From density inequalities to an energy bound: Lr²⁺

The lawrencium ion Lr²⁺ has 101 electrons and a fixed nucleus, with H = Σᵢ(−½∇ᵢ² − 103/rᵢ) + W (continuum, nonrelativistic, atomic units), where W sums 1/rᵢⱼ over 5050 pairs. A state with density ρ has kinetic energy T ≥ K∫ρ^(5/3) with K = 2.235 (Lieb–Thirring, with Frank, Hundertmark, Jex and Nam's constant), and ⟨W⟩ ≥ D(ρ) − C∫ρ^(4/3) with C = 1.68 (Lieb–Oxford), where D is the Hartree energy. Use them to bound Lr²⁺'s lowest energy E.

Bounds are rounded outwards (lower ones down, upper ones up). Gaps and percentages come from the printed numbers.

The Hartree–Fock determinant [Rn] 5f¹⁴ 6d ²D gives E ≤ −33557. It has T = 33557 against K∫ρ^(5/3) = 25015, and a repulsion 520 below its Hartree energy against the allowance C∫ρ^(4/3) = 1143 (ρ spherically averaged). So Lieb–Thirring gives away 8542, or 25% of T, and Lieb–Oxford 623.

Without W, Lieb–Thirring gives E ≥ −1.471 × 103² × 101^(1/3) ≥ −72677, where the exact shells give −103²(2/2 + 8/8 + 18/18 + 32/32 + 41/50) ≥ −51136. To keep W, use D(ρ) ≥ ∫Vρ − D(σ), which drops D(ρ − σ) ≥ 0. Here σ is a sum of Gaussians of charges q and radii a, with the potential V = Σq erf(r/a)/r. Then E ≥ 101μ − D(σ) + ∫min[Kρ^(5/3) − Cρ^(4/3) − (103/r − V + μ)ρ], minimized over ρ at each point. With (q, a) = (2.9, 0.011), (15.1, 0.052), (39.3, 0.17), (41.6, 0.55) and μ = −2.4, E ≥ −50620. That beats the bare shells by 516.

Instead, apply Lieb–Thirring only to a share ε of T, just to tame the concave term, and keep the rest exact. As f(ρ) = εKρ^(5/3) − Cρ^(4/3) ≥ −C²ρ/(4εK), that costs about εT + 101C²/(4εK) = 33557ε + 31.9/ε, which suggests ε ≈ 0.031. The full bound is best at ε = 0.03, which leaves 101 electrons in h = −0.485∇² − 103/r + V − C²/(0.12K), a shift of about 10.5. Then (q, a) = (2, 0.011), (11.3, 0.052), (32.4, 0.17), (33.1, 0.47), (21.4, 1.1) gives D(σ) ≤ 13052.50 (the unrounded sum of self-energies near 145, 980, 2463, 930, 166 and cross terms near 480, 429, 159, 43.9, 2324, 893, 248, 2421, 703, 668) and, per electron, the lower bounds 1s² −4787.69, 2s² −852.90, 2p⁶ −827.93, 3s² −229.40, 3p⁶ −217.04, 3d¹⁰ −193.61, 4s² −68.73, 4p⁶ −62.79, 4d¹⁰ −51.54, 4f¹⁴ −35.99, 5s² −23.20, 5p⁶ −20.76, 5d¹⁰ −16.42, 6s² −12.39, 6p⁶ −11.77, 5f¹⁴ −11.36, 7s −11.10, so E ≥ −22080.06 − 13052.50 ≥ −35133.

A better line under f is a tangent to its convex envelope g, taken at the local value of σ: f(ρ) ≥ g(σ) + g′(σ)(ρ − σ). For ε = 0.045, g = f above ρ = (C/(2εK))³ = 583, where the determinant has about 25 electrons. Now h = −0.4775∇² − 103/r + V + g′(σ), with (q, a) = (0.16, 0.0043), (1.2, 0.0099), (5.6, 0.035), (15.7, 0.092), (37.2, 0.24), (38.9, 0.77). The tables give its terms at a few radii (adding V's parts as rounded), and then its filled levels beside the unscreened ones.

r | σ | V | g′(σ)
0.01 | 107000 | 16 + 102 + 176 + 192 + 175 + 57 = 718 | 271
0.03 | 15000 | 5 + 40 + 145 + 186 + 174 + 57 = 607 | 46.7
0.1 | 1540 | 2 + 12 + 56 + 137 + 165 + 57 = 429 | −3.51
0.3 | 115 | 0.5 + 4.0 + 18.7 + 52.3 + 114.4 + 54.2 = 244.1 | −7.02
1 | 2.83 | 0.2 + 1.2 + 5.6 + 15.7 + 37.2 + 36.3 = 96.2 | −7.02
3 | under 0.001 | 0.05 + 0.40 + 1.87 + 5.23 + 12.40 + 12.97 = 32.92 | −7.02

subshell | electrons | −103²/(1.91n²) | determinant's orbital energy | level ≥
1s | 2 | −5554 | −4696 | −4606.76
2s | 2 | −1389 | −841 | −827.22
2p | 6 | −1389 | −816 | −804.96
3s | 2 | −617 | −223 | −222.07
3p | 6 | −617 | −210 | −210.78
3d | 10 | −617 | −187 | −189.36
4s | 2 | −347 | −61.4 | −63.84
4p | 6 | −347 | −55.3 | −58.31
4d | 10 | −347 | −44.0 | −47.77
4f | 14 | −347 | −28.2 | −32.93
5s | 2 | −222 | −14.7 | −19.75
5p | 6 | −222 | −12.1 | −17.42
5d | 10 | −222 | −7.42 | −13.21
6s | 2 | −154 | −2.53 | −9.15
6p | 6 | −154 | −1.71 | −8.64
5f | 14 | −222 | −1.72 | −8.15
6d | 1 | −154 | −0.726 | −8.00

With D(σ) ≤ 13177.08 (the unrounded sum of self-energies near 2.38, 58.0, 357, 1069, 2300, 784 and cross terms near 20.1, 28.7, 30.8, 28.0, 9.12, 208, 230, 210, 68.4, 1008, 969, 319, 2564, 889, 2025) and ∫[σg′(σ) − g(σ)] ≤ 447.62, E ≥ −21184.76 − 13177.08 − 447.62 ≥ −34810. Other shares, with σ refitted, give:

ε | constant shift: E ≥ | tangent: E ≥ | gain
0.01 | −36570 | −36557 | 13
0.02 | −35317 | −35224 | 93
0.09 | −36671 | −35056 | 1615
0.2 | −41469 | −36062 | 5407

Evaluating each step in the determinant splits the gap (uncertified):

step | constant, ε = 0.03 | tangent, ε = 0.045
Lieb–Oxford | 623 | 623
Lieb–Thirring on εT | 256 | 384
replacing f by a line | 671 | 228
D(ρ − σ) | 6 | 5
the rest (orbital relaxation, mesh and rounding) | 20 | 13

The pointwise, constant and tangent bounds miss the determinant by 51%, 4.7% and 3.7% of its energy. In the last, Lieb–Oxford causes 50% of the gap. The bound −34810 closes 93% of the bare shells' gap. Onsager's smearing, which needs no share of T, gives the best bound, E ≥ −34065. The pointwise, constant and tangent bounds took 0.5, 1 and 7 seconds, but the constant one started from the σ of Onsager's bound, which took 6.